Whole electrons as constraints: quartet MnSi as its bond stretches, (9e, 9o)

The bond length is set to r = 2.23, 4.5, 5.6 and 7.1 Å. At each point H is the Coulomb Hamiltonian of 9 electrons in the 9 active orbitals of a ⁴A₂ CASSCF/cc-pVDZ solution, with 15 inner orbitals (9 a₁, 3 b₁, 3 b₂) kept full. This finite model is defined by its integrals in double precision, and its lower bounds say nothing about the continuum.

The active orbitals are rotated to diagonalize their Löwdin population on one side of the bond, A (Mn), assigned to A if that exceeds ½, and made natural within each side. At 7.1 Å, A has orbitals 1, 2, 3, 4, 5, 6 and 7 of these (C2v labels), where outer means beyond the valence shells:
1 (a₁): Mn 4sσ
2 (a₁): Mn 3dδ
3 (a₂): Mn 3dδ
4 (b₁): Mn 3dπ
5 (b₂): Mn 3dπ
6 (a₁): Mn 3dσ
7 (a₁): outer Mn pσ
8 (b₁): Si 3pπ
9 (b₂): Si 3pπ

E(r) is H's lowest quartet eigenvalue, in millihartree (mEh) from −1438.746 hartree, and the stretching energy is E(7.1 Å) − E(2.23 Å). Do the density-matrix lower bounds share out fractions of an electron, and what does it buy to forbid that?

Energy bounds are rounded outwards (lower ones down, upper ones up). The gaps and percentages that follow come from the printed numbers, and are rounded up where marked ≤.

⟨H⟩ is linear in the one- and two-electron density matrices (the moments), so its minimum under conditions that every state obeys is a lower bound, here certified in interval arithmetic. The minimizing moments are called the optimum. With annihilators a, occupations n = a†a and their total N, ⟨B†B⟩ ≥ 0 for any linear combination B of monomials aa (D), a†a† (Q) or a†a (G). For aaa (T1) or a†aa (T2), the three-electron terms cancel in ⟨B†B + BB†⟩ ≥ 0. T2′ is ⟨B†B + CC†⟩ ≥ 0, where C is of type a†aa and B adds single annihilators to it. The moments are averaged over the quartet (Ψ's below, too), and obey the sum rules ⟨S²⟩ = 15/4 and ⟨X(N − 9)⟩ = 0 for X = 1 or a†a.

A count K, meaning a sum of occupations with integer coefficients, has integer eigenvalues, so ⟨(K − j)(K − j − 1)⟩ ≥ 0 for every whole j. This cut is linear in the moments. It says that if ⟨K⟩ has the fractional part f, then K's variance is at least f(1 − f), where G only asks for 0.

Full CI gives a numerically exact trial state Ψ, and a stretching energy of 22.587 mEh. Each lower bound below is followed by its gap to the trial energy, as a share of that. N_A counts the active electrons on A, and is listed by its mean and variance (rounded and uncertified).
r | E ≤ | N_A in Ψ | E ≥ by DQG | its N_A | E ≥ by DQG+T1+T2′ | its N_A
2.23 Å | −0.29 | 6.005, 0.247 | −28.1 (123%) | 6.051, 0.201 | −4.15 (17%) | 6.027, 0.240
4.5 Å | 20.883 | 7.000, 0.000 | 17.29 (16%) | 7.000, 0.000 | 20.878 (0.022%) | 7.000, 0.000
5.6 Å | 22.047 | 7.000, 0.000 | 18.75 (15%) | 7.000, 0.000 | 22.046 (≤ 0.0045%) | 7.000, 0.000
7.1 Å | 22.297 | 7.000, 0.000 | 19.06 (14%) | 7.000, 0.000 | 22.296 (≤ 0.0045%) | 7.000, 0.000
At 7.1 Å neither optimum clearly breaks the cut for N_A, but other counts can still be too sharp. (A's number of orbitals is 7 at 7.1 Å but 6 at 2.23 Å, which shifts N_A between rows by itself.)

At 7.1 Å, Ψ has the leading weights |211111011⟩ 0.9615, |011111211⟩ 0.0377, |111110211⟩ 0.0007 (digits are occupations), and the mean occupations 1.92, 1.00, 1.00, 1.00, 1.00, 1.00, 0.08, 1.00, 1.00. The DQG optimum has 1.89, 1.00, 1.00, 1.00, 1.00, 1.00, 0.11, 1.00, 1.00. A search over coefficients 0 and ±1 now adds, at first one at a time, cuts that are violated by over 0.001 (n with no arrow counts both spins). Each line describes the optimum under the cuts above it, only the first few are shown, and a sum marked ≈ was taken before rounding. From DQG, each line's cut is the best of up to six tried.

From DQG, where E ≥ 19.06:
K = n₁↑ + n₄↓ + n₇↑ − n₁↓ − n₇↓ has the mean 0.943 + 0.500 + 0.057 − 0.943 − 0.057 ≈ 0.500 and, from its terms' variances and covariances, the variance 0.054 + 0.250 + 0.054 + 0.054 + 0.054 + 2(−0.010 − 0.052 − 0.048 + 0.053 − 0.010 − 0.010 − 0.010 + 0.053 − 0.052 − 0.052) ≈ 0.194, below 0.500×0.500 = 0.250 (in Ψ, 0.500 and 0.251). Imposing ⟨K(K − 1)⟩ ≥ 0 gives E ≥ 19.58, with 16% of the gap closed.
K = n₁↑ + n₄↓ + n₈↑ + n₉↓ − n₁↓ has the mean 1.500 and the variance 0.140, below 0.500×0.500 = 0.250 (in Ψ, 1.500 and 0.584). Imposing ⟨(K − 1)(K − 2)⟩ ≥ 0 gains next to nothing.

At 4.5 Å, the orbitals are 1 [Mn 4sσ, a₁], 2 [Mn 3dπ, b₁], 3 [Mn 3dπ, b₂], 4 [Mn 3dδ, a₁], 5 [Mn 3dδ, a₂], 6 [Mn 3dσ, a₁], 7 [outer Mn pσ, a₁], 8 [Si 3pπ, b₁] and 9 [Si 3pπ, b₂], with the first 7 on A. Ψ has the leading weights |211111011⟩ 0.9559, |011111211⟩ 0.0405, |111111111⟩ 0.0028, |111110211⟩ 0.0006, and the mean occupations 1.92, 1.00, 1.00, 1.00, 1.00, 1.00, 0.09, 1.00, 1.00. The DQG optimum has 1.87, 1.00, 1.00, 1.00, 1.00, 1.00, 0.13, 1.00, 1.00.

From DQG, where E ≥ 17.29:
K = n₁↑ + n₃↓ + n₇↑ − n₁↓ − n₇↓ has the mean 0.937 + 0.500 + 0.063 − 0.937 − 0.063 ≈ 0.500 and, from its terms' variances and covariances, the variance 0.059 + 0.250 + 0.059 + 0.059 + 0.059 + 2(−0.010 − 0.056 − 0.052 + 0.057 − 0.010 − 0.010 − 0.010 + 0.057 − 0.057 − 0.056) ≈ 0.194, below 0.500×0.500 = 0.250 (in Ψ, 0.500 and 0.259). Imposing ⟨K(K − 1)⟩ ≥ 0 gives E ≥ 17.65, with 10% of the gap closed.
K = n₁↑ + n₂↓ + n₇↑ − n₁↓ − n₇↓ has the mean 0.500 and the variance 0.204, below 0.500×0.500 = 0.250 (in Ψ, 0.500 and 0.259). Imposing ⟨K(K − 1)⟩ ≥ 0 gives E ≥ 17.91, with 17% of the gap closed so far.
K = n₁↑ + n₆↓ + n₇↑ has the mean 1.500 and the variance 0.225, below 0.500×0.500 = 0.250 (in Ψ, 1.500 and 0.252). Imposing ⟨(K − 1)(K − 2)⟩ ≥ 0 gives E ≥ 18.25, with 27% of the gap closed so far.
K = n₆ + n₈ + n₉ − n₁↑ − n₄ − n₅ has the mean 0.059 and the variance 0.035, below 0.059×0.941 = 0.056 (in Ψ, 0.042 and 0.041). Imposing ⟨K(K − 1)⟩ ≥ 0 gives E ≥ 18.32, with 29% of the gap closed so far.
K = n₂ + n₃ + n₇↑ + n₈ + n₉ − n₆ has the mean 3.059 and the variance 0.036, below 0.059×0.941 = 0.056 (in Ψ, 3.043 and 0.042). Imposing ⟨(K − 3)(K − 4)⟩ ≥ 0 gives E ≥ 18.37, with 30% of the gap closed so far.

The lower bounds after up to 113 such cuts each (at most 12 a round), with the share of each gap that the cut for N_A alone closes, and that all of them close (– if the search found none violated by over 0.001 at the start, or there was no gap):
r | DQG and cuts | N_A alone | all cuts | DQG+T1+T2′ and cuts | N_A alone | all cuts
2.23 Å | −27.9 (122%) | – | 0.7% | −4.15 (17%) | – | –
4.5 Å | 19.162 (7.6%) | – | 52% | 20.878 (0.022%) | – | –
5.6 Å | 21.373 (3.0%) | – | 80% | 22.046 (≤ 0.0045%) | – | –
7.1 Å | 21.553 (3.3%) | – | 77% | 22.296 (≤ 0.0045%) | – | –

At 7.1 Å, DQG with cuts (31 s, the whole search included) is still looser than DQG+T1+T2′ without (9.3 s). In this orbital space the stretching energy is at least 19.06 − (−0.29) = 19.35 mEh by DQG, and at least 22.296 − (−0.29) = 22.586 by DQG+T1+T2′.